Charge transfer with three strictly correlated electrons on 9 sites of a simple cubic lattice

A finite lattice model has three electrons, at most one per site. The sites are A (1,0,0), B (0,0,1), C (1,0,1), D (4,0,0), E (5,0,0), F (5,1,0), G (4,0,1), H (5,0,1), J (5,1,1). The softened Coulomb pair energy 240/(r + 2) is rounded to w = 80, 70, 64, 48, 46, 40, 39, 38, 34, 34, 33 at squared distances r² = 1, 2, 3, 9, 10, 16, 17, 18, 25, 26, 27. For 0 ≤ x ≤ 0.7 the mean occupations are ρ = A 0.5, B 1 − x, C 0.7 − x, D 0.1 + x, E 0.2, F 0.1, G 0.2, H 0.2, J x. A plan is a mixture of configurations (lists of occupied sites) with these means, and V(x) is the least mean repulsion of any plan.

The pair energies are
   B  C  D  E  F  G  H  J
A 70 80 48 40 39 46 39 38
B    80 39 34 33 40 34 34
C       46 39 38 48 40 39
D          80 70 80 70 64
E             80 70 80 70
F                64 70 80
G                   80 70
H                      80

Lower bounds. For a potential u on the sites, let c be the least of repulsion minus summed u over the 84 configurations. Averaging over a plan gives V(x) ≥ c + Σ u_i ρ_i(x), a line of slope u_D + u_J − u_B − u_C. Each u below is optimal at the stated x, and a configuration that attains c is in brackets.
1. At x = 0, u = (79, 74, 90, 14, 2, 0, 16, 3, 1) has c = 230 − 243 = −13 (ABC) and Σuρ = 182.1 − 149x, so V ≥ 169.1 − 149x.
2. At x = 0.7, u = (13, 0, 12, 76, 74, 67, 75, 73, 67) has c = 150 − 156 = −6 (ADJ) and Σuρ = 73.6 + 131x, so V ≥ 67.6 + 131x.
3. Lines 1 and 2 cross at x ≈ 0.36, where u = (20, 8, 20, 20, 7, 1, 19, 6, 0) has c = 157 − 48 = 109 (ABD) and Σuρ = 40.5 − 8x, so V ≥ 149.5 − 8x.
4. Lines 1 and 3 cross at x ≈ 0.14, where u = (22, 16, 31, 14, 2, 0, 14, 1, 0) has c = 144 − 40 = 104 (ABE) and Σuρ = 53.5 − 33x, so V ≥ 157.5 − 33x.
5. Lines 2 and 3 cross at x ≈ 0.59, where u = (13, 0, 12, 13, 11, 4, 12, 10, 4) has c = 144 − 24 = 120 (ABE) and Σuρ = 23.2 + 5x, so V ≥ 143.2 + 5x.
6. Lines 3 and 4 cross at x = 0.32, where u = (21, 16, 29, 21, 8, 2, 20, 7, 0) has c = 157 − 58 = 99 (ABD) and Σuρ = 56.1 − 24x, so V ≥ 155.1 − 24x.
7. Lines 3 and 5 cross at x ≈ 0.48, where u = (20, 7, 19, 20, 7, 0, 19, 6, 0) has c = 157 − 47 = 110 (ABD) and Σuρ = 38.7 − 6x, so V ≥ 148.7 − 6x.
8. Lines 4 and 6 cross at x ≈ 0.27, where u = (20, 16, 29, 15, 3, 1, 15, 2, 0) has c = 144 − 39 = 105 (ABE) and Σuρ = 51.9 − 30x, so V ≥ 156.9 − 30x.

Upper bounds. At both ends, and wherever the highest line changes, a plan attains it:
x = 0: 0.2 ABC + 0.2 ABG + 0.2 BCE + 0.1 ABH + 0.1 BCD + 0.1 BCF + 0.1 BCH costs 0.2·230 + 0.2·156 + 0.2·153 + 0.1·143 + 0.1·165 + 0.1·151 + 0.1·154 = 169.1.
Lines 1 and 4, x = 11.6/116 = 0.1: 0.2 ABG + 0.2 ABH + 0.2 BCD + 0.2 BCE + 0.1 ACJ + 0.1 BCF costs 0.2·156 + 0.2·143 + 0.2·165 + 0.2·153 + 0.1·157 + 0.1·151 = 154.2.
Lines 4 and 8, x = 0.6/3 = 0.2: 0.2 ABG + 0.2 ABH + 0.2 CDJ + 0.1 ABE + 0.1 BCD + 0.1 BCE + 0.1 BCF costs 0.2·156 + 0.2·143 + 0.2·149 + 0.1·144 + 0.1·165 + 0.1·153 + 0.1·151 = 150.9.
Lines 8 and 6, x = 1.8/6 = 0.3: 0.3 CDJ + 0.2 ABE + 0.2 ABH + 0.1 ABG + 0.1 BCD + 0.1 BFG costs 0.3·149 + 0.2·144 + 0.2·143 + 0.1·156 + 0.1·165 + 0.1·137 = 147.9.
Lines 6 and 3, x = 5.6/16 = 0.35: 0.35 CDJ + 0.2 ABE + 0.15 ABH + 0.1 ABG + 0.1 BFG + 0.05 ABD + 0.05 BDH costs 0.35·149 + 0.2·144 + 0.15·143 + 0.1·156 + 0.1·137 + 0.05·157 + 0.05·143 = 146.7.
Lines 3 and 7, x = 0.8/2 = 0.4: 0.3 CDJ + 0.2 ABE + 0.1 ABG + 0.1 ABH + 0.1 AFG + 0.1 BDH + 0.1 BDJ costs 0.3·149 + 0.2·144 + 0.1·156 + 0.1·143 + 0.1·149 + 0.1·143 + 0.1·137 = 146.3.
Lines 7 and 5, x = 5.5/11 = 0.5: 0.2 BDJ + 0.2 CDJ + 0.1 ABE + 0.1 ABH + 0.1 ADJ + 0.1 AEG + 0.1 AFG + 0.1 BDH costs 0.2·137 + 0.2·149 + 0.1·144 + 0.1·143 + 0.1·150 + 0.1·156 + 0.1·149 + 0.1·143 = 145.7.
Lines 5 and 2, x = 75.6/126 = 0.6: 0.2 ADJ + 0.2 BDH + 0.2 BDJ + 0.1 AEG + 0.1 AEJ + 0.1 AFG + 0.1 CDJ costs 0.2·150 + 0.2·143 + 0.2·137 + 0.1·156 + 0.1·148 + 0.1·149 + 0.1·149 = 146.2.
x = 0.7: 0.4 ADJ + 0.2 BDJ + 0.1 AEG + 0.1 BDH + 0.1 DFH + 0.1 EGJ costs 0.4·150 + 0.2·137 + 0.1·156 + 0.1·143 + 0.1·210 + 0.1·210 = 159.3.
Mixing neighbouring plans attains it in between, so V is exact throughout. Its greatest sag below its end-to-end chord is 17.5, and relative to that the largest gap was 180% with 2 lines, 26% with 3, 7.8% with 4, 2.7% with 5 and 1.1% with 6 or 7.

At a kink two potentials are optimal, so their difference stops a combination of counts n from fluctuating:
x | slope | in every optimal plan
0.1 | −149 → −33 | 59n(C) + 58n(B) + 57n(A) + 2n(GH) + n(J) = 117, and also n(ABC) = 2
0.2 | −33 → −30 | 3n(AC) + n(BJ) = 4
0.3 | −30 → −24 | 6n(D) + 5n(EGH) + n(AF) = 6, and also n(ADF) = 1
0.35 | −24 → −8 | n(J) − 7n(B) − 8n(C) = −7, and also n(BC) = 1
0.4 | −8 → −6 | n(BCF) = 1
0.5 | −6 → 5 | n(EFHJ) = 1
0.6 | 5 → 131 | n(ABC) = 1
For any bias b between 5 and 131, V(x) − bx is least at x = 0.6.